Free energy of the spin-½ Heisenberg antiferromagnet on the stacked square–octagon lattice at T = 5

The infinite stacked square–octagon lattice has sites A, B, C and D in each cell (x,y,z). The bonds are A–A(0,0,1), A–B, A–C, A–D(0,−1,0), B–B(0,0,1), B–C(−1,0,0), B–D, C–C(0,0,1), C–D, D–D(0,0,1) and their translates, where a bare letter means cell 0. Each site has Pauli matrices σ = (X, Y, Z), and H is the sum of σᵢ·σⱼ over bonds. Bound f = −T ln tr e^(−H/T) per site.

Bounds are rounded outwards (lower ones down, upper ones up). Gaps and their scale Δ come from the printed numbers, and Δ is rounded up.

Cover the lattice with copies of a tile of N sites. The product of their Gibbs states gives Nf ≤ −T ln tr e^(−H_tile/T) + ⟨cut bonds⟩ (Gibbs–Bogoliubov).

The tile 1 = A, 2 = B, 3 = C, 4 = D has these levels.
total spin 0: −8, 0
total spin 1: −4, 0 (×2)
total spin 2: 4
The trace is e^(8/5) + 3e^(4/5) + 7 + 5e^(−4/5) ≈ 20.876, and the cut bonds average zero, so f ≤ −3.7982.

These are the bounds from the most compact tiles found, with times that leave out that search.
N | bonds kept | f ≤ | time
4 | 4 of 10 | −3.7982 | 0.01 s
8 | 12 of 20 | −3.9603 | 0.02 s
12 | 20 of 30 | −4.0113 | 1 s

Now order the sites by z, then y, then x, then letter. Give each a shield, a few earlier sites, and let h be its bonds to earlier sites. By strong subadditivity, f is at least the mean over sites of ⟨h⟩ − T[S(site and shield) − S(shield)]. Each term alone is at least −T ln λmax(R), where R is e^(−h/T) traced over the site.
A has the earlier neighbours D(0,−1,0), A(0,0,−1), and R has eigenvalues 2.000, 2.377 (×3). Its shield then grows by C(−1,0,0), C(0,0,−1), B(0,0,−1), D(0,0,−1).
B has the earlier neighbours A, C(−1,0,0), B(0,0,−1), and R has eigenvalues 2.139 (×4), 2.725 (×4). Its shield then grows by D(0,0,−1), A(0,1,−1), C(0,0,−1).
C has the earlier neighbours A, C(0,0,−1), and R has eigenvalues 2.000, 2.377 (×3). Its shield then grows by B, B(1,0,−1), D(0,0,−1), D(1,−1,0).
D has the earlier neighbours C, B, D(0,0,−1), and R has eigenvalues 2.139 (×4), 2.725 (×4). Its shield then grows by A(0,1,−1), C(0,1,−1), B(0,1,−1).
So −(5/4) ln(2.377 × 2.725 × 2.377 × 2.725) gives f ≥ −4.68. The Markov entropy decomposition instead minimizes that mean over density matrices that agree wherever their images under H's symmetries overlap, with shields grown to k sites. Its gap to the best tiling's f ≤ −4.0113 is given relative to Δ = 0.858, the most that the best lower bound lets f lie below −T ln 2.
k | unknown averages | f ≥ | gap/Δ | time
2 | 14 | −4.6657 | 76% | 0.3 s
3 | 25 | −4.5456 | 62% | 0.4 s
4 | 72 | −4.3848 | 44% | 0.8 s
5 | 306 | −4.3386 | 38% | 4 s
6 | 1017 | −4.3232 | 36% | 21 s

These are some uncertified averages in the density matrices that attain those bounds, with a dash where none of them holds the sites.
average | k = 2 | k = 3 | k = 6
⟨XX⟩ on A, A(0,0,1) | −0.315 | −0.306 | −0.244
⟨XX⟩ on A, B | −0.317 | −0.284 | −0.243
⟨XX⟩ on A, D(0,−1,0) | −0.314 | −0.290 | −0.242
⟨ZZ⟩ on A, C(−1,0,0) | 0.333 | 0.178 | 0.083
⟨ZZ⟩ on D(0,−1,0), A(0,0,−1) | 0.333 | 0.301 | 0.101
⟨ZZ⟩ on D(0,−1,0), C(−1,0,0) | – | −0.417 | −0.082
⟨ZZ⟩ on A(0,0,−1), C(−1,0,0) | – | −0.384 | −0.088
⟨ZZ⟩ on A, B(0,0,−1) | 0.333 | 0.287 | 0.098
⟨ZZ⟩ on C, B | 0.333 | 0.149 | 0.101

With translations as the only lattice symmetry, k = 4 gives −4.4405. For comparison, the high-temperature series −T ln 2 − (15/4)T⁻¹ − (5/2)T⁻² + (43/8)T⁻³ is no bound. It is set beside the bounds on f here.
T | k = 4 ≥ | tiles ≤ | series
20 | −14.059 | −13.991 | −14.056
10 | −7.344 | −7.195 | −7.326
5 | −4.385 | −4.011 | −4.273
5/2 | −3.657 | −2.802 | −3.289
5/4 | −3.794 | −2.546 | −2.714